Making a bootstrap see the offset charge of a Cooper-pair box with Josephson energy −8 cos φ + 0.25 cos 3φ

An island has H = 4(n − g)² + V in units of e²/2C, with V = −8 cos φ + 0.25 cos 3φ and offset charge g = 0.2. The phase has period 2π, and n = −i d/dφ counts Cooper pairs, with no cut-off. Bound the ground energy E₀.

Bounds, including those on ε and the shift, are rounded outwards (lower ones down, upper ones up). Gaps and percentages come from the printed numbers.

The charging energy is 4n² − 1.6n + 0.16. With u = exp(iφ), n − g has the same commutators as n, so squares alone can't prove more than the ground energy at g = 0. But charges are integers, which makes P = n(n − 1) nonnegative.

The bound that ignores the offset is min ε, where ε is the local energy of any exp F at g = 0. Take
  F = 0.93 cos φ − 0.01 cos 3φ
  ∂F = −0.93 sin φ + 0.03 sin 3φ
  ε = −1.7316 − 4.28 cos φ + 1.8414 cos 2φ − 0.11 cos 3φ − 0.1116 cos 4φ + 0.0018 cos 6φ
A sum of squares proves ε ≥ −4.63, so E₀ ≥ −4.63. On the charge states −1, 0, 1, 2,
  H = [5.76, −4, 0, 0.125; −4, 0.16, −4, 0; 0, −4, 2.56, −4; 0.125, 0, −4, 12.96],
and the vector (0.4, 1, 0.69, 0.16) gives E₀ ≤ −4.185.

Level L imposes ⟨O†O⟩ ≥ 0 on products of up to L of V's exponentials, or up to L − 1 and one charge, and ⟨O†PO⟩ ≥ 0 on products of up to L − 1. The duals are checked exactly. The gap is the distance to the best upper bound, relative to the shift E₀(g) − E₀(0) ≈ 0.00744.

L | free moments | lower bound without P | with P | gap | seconds
1 | 9 | −4.7029 | −4.7029 | 61 | 0.02
2 | 26 | −4.2618 | −4.2618 | 1.2 | 0.05
3 | 44 | −4.260053 | −4.252740 | 0.020 | 0.2
4 | 62 | −4.26003319 | −4.25259471 | 8.5×10⁻⁵ | 0.4
5 | 80 | −4.2600330555 | −4.2525940788 | 1.5×10⁻⁷ | 0.9

A trial state with |n| ≤ 30 gives E₀ ≤ −4.2525940777. At g = 0, the last bound without P and a similar trial state put E₀(0) in [−4.2600330555, −4.2600330546], so the shift lies in [0.0074389758, 0.0074389778].

kept at level 3 (selected cases) | lower bound | part of the full gain
no P | −4.260053 | 0%
only ⟨P⟩ ≥ 0 | −4.260053 | 0%
⟨O†PO⟩ with up to one exponential | −4.260053 | 0%
everything | −4.252740 | 100%

The last optimum without P has ⟨n⟩ = g and ⟨n(n − 1)⟩ = 0.25, so ⟨P⟩ ≥ 0 by itself doesn't exclude it.

As the offset varies:

g | E₀, from level 3 and a trial state
0.1 | [−4.25813, −4.25798]
0.3 | [−4.245957, −4.245891]
0.4 | [−4.240447, −4.240434]
0.5 | [−4.2383457, −4.2383419]